A two-dimensional donor in a disc with a magnetic field: Temple and Lehmann bounds

In effective atomic units, H = ½(−i∇ + A)² − 1/r acts in the 2D continuum region r < 4, with ψ = 0 at r = 4. The vector potential A_φ = 0.25r describes a uniform field B = 0.5. States go as e^(imφ). Enclose E, the second level with m = −1. Levels are counted within that sector.

Bounds, including intermediate ones, are rounded outwards (lower ones down, upper ones up). Gaps and percentages come from the printed numbers.

If E < ρ ≤ E₃, the third level, then (H − E)(H − ρ) ≥ 0. That gives Temple's E ≥ ⟨H⟩ − variance/(ρ − ⟨H⟩) whenever ⟨H⟩ < ρ. Here ½(m/r + A_φ)² = 0.5/r² − 0.25 + 0.03125r². The terms −0.25 + 0.03125r² are at least −0.25. Removing the wall at r = 4 lowers every level, to the Coulomb level n = 1 + 5/2 = 7/2, so E₃ ≥ −1²/(2·3.5²) − 0.25 ≥ −0.2909. A share 0.26 of the kinetic energy holds −1/r above its level n = 3/2, −(2/9)/0.26. The other 0.74 sees the empty cavity, whose third level exceeds 3.234, so E₃ ≥ 0.74·3.234 − (2/9)/0.26 − 0.25 ≥ 1.288. The tangent 1/r ≤ (3/8)/r² + 2/3 turns the empty cavity's Bessel order 1 into 1/2. That function's third positive zero exceeds 9.424, so E₃ ≥ 9.424²/32 − 2/3 − 0.25 ≥ 1.858. Rounding down, take ρ = 1.8.

Put r = 4x and write the radial function as r f(x). On 0 < x < 1,
  Hf = [−x f″ − 3f′ − (8 + 8x − 16x³)f]/(32x).
The measure is x³ dx, and f needs f(1) = 0. The first three basis functions are
  f₁ = 1 − x,  Hf₁ = −(5/32)/x + (1/4)x + ½x² − ½x³
  f₂ = x − x²,  Hf₂ = −(3/32)/x + (1/4)x² + ½x³ − ½x⁴
  f₃ = x² − x³,  Hf₃ = −1/4 + (7/32)x + (1/4)x³ + ½x⁴ − ½x⁵
i, j | ⟨fᵢ, fⱼ⟩ | ⟨fᵢ, Hfⱼ⟩ | ⟨Hfᵢ, Hfⱼ⟩
1, 1 | 1/60 | −23/13440 | 1963/645120
1, 2 | 1/105 | 1/8064 | 7417/2365440
2, 2 | 1/168 | 47/40320 | 26657/7096320
1, 3 | 1/168 | 13/20160 | 44437/14192640
2, 3 | 1/252 | 43/31680 | 23111/5591040
3, 3 | 1/360 | 1321/887040 | 7133/1464320

The 2×2 secular equation 3456ε² − 2796ε − 817 = 0 has roots −0.22796 and 1.0370 (rounded up), so E ≤ 1.0370. Lehmann's vector, which maximizes the Temple bound, is near
  f = f₂ = x − x²,
  Hf = −(3/32)/x + (1/4)x² + ½x³ − ½x⁴,
with ⟨H⟩ = 47/240 ≈ 0.196 and variance 0.5927. Subtracting 0.5927/1.604 ≈ 0.370 gives E ≥ −0.174.
The 3×3 secular equation 743424ε³ − 2682240ε² + 1098692ε + 430235 = 0 has roots −0.24070, 0.78470 and 3.0640 (rounded up), so E ≤ 0.78470. Lehmann's vector is near
  f = 9f₁ − 27f₂ + 16f₃ = 9 − 36x + 43x² − 16x³,
  Hf = (9/8)/x − 4 + (23/4)x − (9/4)x² − 14x³ + (43/2)x⁴ − 8x⁵,
with ⟨H⟩ = 5003/6380 ≈ 0.78417 and variance 0.052103. Subtracting 0.052103/1.0158 ≈ 0.05129 gives E ≥ 0.7328.

More polynomials close the gap, which is given relative to Δ = E₃ − E ≈ 1.61:
functions | Ritz upper | Temple with Ritz's vector | Lehmann lower | gap/Δ | seconds
2 | 1.1 | −0.7 | −0.2 | 0.81 | 0.003
3 | 0.785 | 0.725 | 0.739 | 0.029 | 0.003
4 | 0.784 | 0.712 | 0.752 | 0.020 | 0.004
5 | 0.77855 | 0.77660 | 0.77793 | 3.9e-4 | 0.006
7 | 0.778494 | 0.778462 | 0.778482 | 7.5e-6 | 0.008
9 | 0.778492970 | 0.778492830 | 0.778492920 | 3.1e-8 | 0.01

The lower bound that each floor gives, with three functions (the last is min Hψ/ψ for a polynomial with two nodes):
floor | ρ | Lehmann
free atom | −0.2909 | no bound
shared kinetic energy | 1.288 | 0.6898
inverse-square tangent | 1.858 | 0.7416
local energy | 2.39 | 0.7569
At ρ = 1.8, raising the lower bound from 0.739 to 0.778492920 closes 86% of the 3-function gap.

Local-energy bounds on the lowest level at five values of m:
m | lower | upper
1 | 0.2592 | 0.2593
0 | −1.9885 | −1.9884
−1 | −0.2408 | −0.2407
−2 | 0.0611 | 0.0612
−3 | 0.3426 | 0.3427
So E lies above the lowest levels of m = 1, 0, −1, −2 and −3.